Seven quantum particles joined as a network of 10 bonds: bounds from springs

Seven distinguishable particles of mass 1 move in the one-dimensional continuum at zero total momentum. They are bonded along 13, 14, 16, 23, 24, 27, 35, 45, 56, 57, and H = Σpᵢ²/2mᵢ + Σ_bonds v(r), with ħ = 1. Bound the ground-state energy E for v = ln r and v = r.

Bounds are rounded outwards (lower ones down, upper ones up), and the constants in their formulas in the safe direction. Percentages come from the printed numbers.

If the kinetic energy is at least Σap², with each p conjugate to its bond, then E is at least the sum of the lowest levels e(a) of ap² + v. The naive split divides each particle's 1/2m equally among its bonds. Any springs kr²/2 on the bonds give a split that wastes nothing: if their ground state has ⟨r²⟩ = (1/2)D on a bond, then a = kD²/2 and p = Σₗ⟨rₗ·r⟩pₗ/⟨r²⟩ (optimized Hall–Post). In the tables D, a and e are rounded down in turn, and sums count each bond of a row. For k = 1 the normal modes' z = ω² solve (z − 3)(z² − 5z + 5)(z³ − 12z² + 44z − 49) = 0, and are 1.38, 2.14, 3, 3.62, 3.75, 6.11, so Σω = ΣD ≈ 10.68.
bonds | naive a | D | a
13, 14, 23, 24 | 1/6 + 1/6 = 1/3 | 1.055130 | 0.556649
16, 27 | 1/6 + 1/4 = 5/12 | 1.126604 | 0.634618
35, 45 | 1/6 + 1/8 = 7/24 | 1.001602 | 0.501603
56, 57 | 1/8 + 1/4 = 3/8 | 1.101831 | 0.607015

For v = ln r, scaling gives e(a) ≥ −0.529838 + (ln a)/2. The best springs obey k ∝ 1/D, solved by iteration (0.06 s) and rounded.
bond | naive e | e at k = 1 | tuned k | D | a | e
13 (×4) | −1.0792 | −0.8228 | 0.94 | 1.0901 | 0.5585 | −0.8211
16 (×2) | −0.9676 | −0.7573 | 0.84 | 1.2110 | 0.6159 | −0.7722
35 (×2) | −1.1460 | −0.8749 | 1 | 1.0210 | 0.5212 | −0.8557
56 (×2) | −1.0203 | −0.7795 | 0.87 | 1.1735 | 0.5990 | −0.7861
Summing over bonds gives E ≥ −10.5846 (naive), −8.1146 (k = 1) and −8.1124 (tuned k). Parabolas α + 3.83 kr²/2 that touch v lie above it, so envelope theory gives Σα + (1/2)Σω ≤ −11.2769 + 5.1088 × √3.83, and E ≤ −1.2787. A Gaussian with variances sD has ⟨H⟩ ≤ 1.2772/s + 5 ln s − 5.8069, so E ≤ −7.6307 at s = 0.255. Write it as exp(−ρ²/4s). Any function of this hyperradius ρ sees at most −0.85147∇² + 10 ln ρ − 13.886 in 6 dimensions, the operator that reproduces those terms, so E ≤ −7.7591.
Thus −8.1124 ≤ E ≤ −7.7591. Relative to ⟨T⟩ = 5, the three splits fall short by 57%, 7.1% and 7.1%, and the envelope misses by 130%. Tuning the springs closes under 1% of the gap left at k = 1.

For v = r, scaling gives e(a) ≥ 1.01879 a^(1/3). The best springs obey k ∝ 1/√D, solved by iteration (0.06 s) and rounded.
bond | naive e | e at k = 1 | tuned k | D | a | e
13 (×4) | 0.7063 | 0.83806 | 0.97 | 1.071445 | 0.556777 | 0.83813
16 (×2) | 0.7609 | 0.87549 | 0.93 | 1.160839 | 0.626609 | 0.87180
35 (×2) | 0.6756 | 0.80947 | 1 | 1.009991 | 0.510040 | 0.81399
56 (×2) | 0.7346 | 0.86261 | 0.95 | 1.128764 | 0.605201 | 0.86175
Summing over bonds gives E ≥ 7.1674 (naive), 8.44738 (k = 1) and 8.44760 (tuned k). Parabolas α + 1.58 kr²/2 that touch v lie above it, so envelope theory gives Σα + (1/2)Σω ≤ 3.2847 + 5.2406 × √1.58, and E ≤ 9.8721. A Gaussian with variances sD has ⟨H⟩ ≤ 1.3102/s + 8.3221 √s, so E ≤ 8.4926 at s = 0.463. Functions of its hyperradius see at most −0.87347∇² + 3.5414 ρ in 6 dimensions, so E ≤ 8.4784.
Thus 8.44760 ≤ E ≤ 8.4784. Relative to the best upper bound, the three splits fall short by 15%, 0.37% and 0.36%, and the envelope misses by 16%. Tuning the springs closes under 1% of the gap left at k = 1.